Casimir bounds for spins 1 on a butterfly with four outer sites

All 8 sites have spin s = 1. H = Σ J Sᵢ·Sⱼ over 13 bonds:
J = 4 on 1–2
J = 3 on 1–5, 1–6, 2–7, 2–8
J = 2 on 1–3, 1–4, 2–3, 2–4, 3–5, 3–7, 4–6, 4–8
Bound E₀, the lowest of its 6561 energies, by splitting H into solvable pieces.

Bounds are rounded outwards (lower ones down, upper ones up). Gaps, the slack and its shares come from the printed numbers.

If H is a sum of pieces, E₀ is at least the sum of their lowest eigenvalues. S(A) sums the spins on the sites A, so S(A)² = Σ s(s+1) + 2Σ Sᵢ·Sⱼ. Two such spins of sizes a and b, coupled to c (written a ⊗ b → c), have S(A)·S(B) = [c(c+1) − a(a+1) − b(b+1)]/2. Images are under the 4 symmetries generated by (3 4)(5 6)(7 8) and (1 2)(5 7)(6 8).

Minimizing each bond, E₀ ≥ −4×1×(1 + 1) − 8×2×1×(1 + 1) − 4×3×1×(1 + 1) = −64. That would need S₁·S(2…6) = −5×2 = −10, below its minimum −6.

A star is a site with some of its neighbours. A linear program shares the couplings among stars:
  S₁·S(2,3,5,6) ≥ −1×(4 + 1) = −5; likewise S₁·S(2,4,5,6), S₂·S(1,3,7,8) and S₂·S(1,4,7,8)
  S₃·S(1,2,5,7) ≥ −1×(4 + 1) = −5; likewise S₄·S(1,2,6,8)
  S₅·S(1,3) ≥ −1×(2 + 1) = −3; likewise S₆·S(1,4), S₇·S(2,3) and S₈·S(2,4)
Pairs in several pieces get their full J: 4×1 = 4 on 1–2; 2×1 = 2 on 1–3, 3–5; 3×1 = 3 on 1–5 (and pairs equivalent by symmetry). So E₀ ≥ −4×5 − 2×5 − 4×3 = −42. No weights do better: ⟨Sᵢ·Sⱼ⟩ = −1 on 1–2, 1–3, 1–4, 2–3, 2–4; −1.5 on 1–5, 1–6, 2–7, 2–8, 3–5, 3–7, 4–6, 4–8 obeys all such inequalities at this energy. But it makes S(1,3,5)² = 6 + 2×(−1 − 2×1.5) = −2, below its minimum 0.

Adding triangles:
  S₁·S(2,5) ≥ −1×(2 + 1) = −3; likewise S₁·S(2,6), S₂·S(1,7) and S₂·S(1,8)
  S(1,3,5)² ≥ 0; likewise S(1,4,6)², S(2,3,7)² and S(2,4,8)²
Pairs in several pieces get their full J: 4×1 = 4 on 1–2; 2 + 1 = 3 on 1–5 (and pairs equivalent by symmetry). Subtract the squares' s(s+1) terms, 12×2 = 24. So E₀ ≥ −4×3 − 24 = −36. Bicliques such as S(1,2)·S(3,4) gain nothing.

S(A)², S(B)² and S(A)·S(B) commute, so mixed pieces are solvable too, bonded or not:
  S₁·S(2,3,5,6) + (1/6) S(2,3,5,6)² is least at 1 ⊗ 3 → 2: (−4) + (1/6)×12 = −2 [4 images]
  −(1/3) S₅·S(2,4,6,7) + (1/12) S(2,4,6,7)² is least at 1 ⊗ 2 → 3: −(1/3)×2 + (1/12)×6 = −1/6 [4 images]
  −(1/6) S₅·S(2,4,6,8) + (1/24) S(2,4,6,8)² is least at 1 ⊗ 2 → 3: −(1/6)×2 + (1/24)×6 = −1/12 [4 images]
  (1/12) S(1,5)·S(3,6) + (1/8) S(1,5)² is least at 1 ⊗ 2 → 1: (1/12)×(−3) + (1/8)×2 = 0 [4 images]
  (1/3) S(1,7)·S(3,5) + (11/24) S(3,5)² is least at 2 ⊗ 1 → 1: (1/3)×(−3) + (11/24)×2 = −1/12 [4 images]
  −(1/3) S₁·S(7,8) + (1/12) S(7,8)² is least at 1 ⊗ 2 → 3: −(1/3)×2 + (1/12)×6 = −1/6 [2 images]
  −(1/12) S₅·S(2,7) + (1/24) S(2,7)² is least at 1 ⊗ 1 → 2: −(1/12)×1 + (1/24)×2 = 0 [4 images]
Pairs in several pieces get their full J: 4×1 = 4 on 1–2; 1 + 2×1/3 + 1/6 + 2×1/12 = 2 on 1–3; 2×1 + 1/3 + 1/4 + 1/6 + 3×1/12 = 3 on 1–5; 2×1/3 + 1/6 + 1/12 − 1/12 − 1/6 − 2×1/3 = 0 on 1–7; 11/12 + 2×1/3 + 1/6 + 3×1/12 = 2 on 3–5; 1/3 + 1/6 − 1/6 − 1/3 = 0 on 3–6; 2×1/3 + 1/6 + 2×1/12 − 2×1/6 − 2×1/3 = 0 on 5–6; 2×1/3 + 2×1/12 − 2×1/12 − 2×1/3 = 0 on 5–7; 2×1/6 − 2×1/6 = 0 on 5–8 (and pairs equivalent by symmetry). Subtract the squares' s(s+1) terms, 10×2 = 20. So E₀ ≥ −4×2 − 4×1/6 − 4×1/12 − 4×1/12 − 2×1/6 − 20 = −89/3.

Any state's mean energy bounds E₀ from above. A collinear state with 2, 5, 6 down frustrates 1–3, 1–4, 3–7, 4–8 and gives −4 − 4×3 − 4×2 + 4×2 = −16. In a coupled state Sᵢ acts as gᵢS(A) (projection theorem), with g = 1 at first. Joining A to B adds the energy K times the product S(A)·S(B), where K = Σ J gᵢgⱼ over the bonds between them:
  Align S(1,7,8) to 3: g = 1/3.
  S₄ with S₆, 1 ⊗ 1 → 1: product (2 − 2 − 2)/2 = −1, K = 2, energy −2; g scales by 1/2 and 1/2.
  S₃ with S₅, 1 ⊗ 1 → 1: product (2 − 2 − 2)/2 = −1, K = 2, energy −2; g scales by 1/2 and 1/2.
  S(3,5) with S(4,6), 1 ⊗ 1 → 2: product (6 − 2 − 2)/2 = 1, K = 0, energy 0; g scales by 1/2 and 1/2.
  S₂ with S(3,4,5,6), 1 ⊗ 2 → 3: product (12 − 2 − 6)/2 = 2, K = 2×2×(1/4) = 1, energy 2; g scales by (2 + 2)/12 = 1/3 and 2/3.
  S(1,7,8) with S(2…6), 3 ⊗ 3 → 0: product (0 − 12 − 12)/2 = −12, K = 4×(1/3)×(1/3) + 4×2×(1/6)×(1/3) + 2×3×(1/6)×(1/3) + 2×3×(1/3)×(1/3) = 17/9, energy −68/3.
So E₀ ≤ −2×2 + 2 − 68/3 = −74/3, with S = 0.

method | certified E₀ | relative gap to −27.085
13 bonds | ≥ −64.000 | 136%
+ 78 stars | ≥ −42.000 | 55%
+ 6 triangles | ≥ −36.000 | 33%
+ 5 bicliques | ≥ −36.000 | 33%
26 pieces as above | ≥ −29.667 | 9.5%
best mixed pieces found (<0.1 s) | ≥ −29.653 | 9.5%
SDP, ⟨O†O⟩ ≥ 0 for O linear in the spins (10 moments, <0.1 s) | ≥ −36.939 | 36%
SDP, O quadratic (128 moments, 0.1 s) | ≥ −27.482 | 1.5%
collinear | ≤ −16.000 | 41%
coupled | ≤ −24.666 | 8.9%
diagonalization (blocks ≤ 280, <0.1 s) | −27.086 to −27.085 | 0

Uncertified ⟨Sᵢ·Sⱼ⟩, averaged over images, in the ground state (coupled state in brackets): −1.245 (−1.333) on 1–2, −0.004 (−0.083) on 1–3, −1.125 (−1.000) on 1–5, −1.072 (−0.833) on 3–5. The last split's slack, −27.085 + 29.667 = 2.582, divides among its pieces by how far their means in that state (from unrounded correlations) exceed their minima:
piece | mean | minimum | share with images
S₁·S(2,3,5,6) + (1/6) S(2,3,5,6)² | −1.826 | −2 | 27%
−(1/3) S₅·S(2,4,6,7) + (1/12) S(2,4,6,7)² | −0.035 | −1/6 | 20%
(1/3) S(1,7)·S(3,5) + (11/24) S(3,5)² | 0.012 | −1/12 | 15%
−(1/6) S₅·S(2,4,6,8) + (1/24) S(2,4,6,8)² | 0.011 | −1/12 | 15%
(1/12) S(1,5)·S(3,6) + 0.125 S(1,5)² | 0.075 | 0 | 12%
−(1/3) S₁·S(7,8) + (1/12) S(7,8)² | −0.089 | −1/6 | 6%
−(1/12) S₅·S(2,7) + (1/24) S(2,7)² | 0.037 | 0 | 6%
Rounding makes the shares total 101%.

Diagonalization finds S = 0 for the ground state. It puts other total spins, led by 1, above −26.277, so at least 0.808 higher.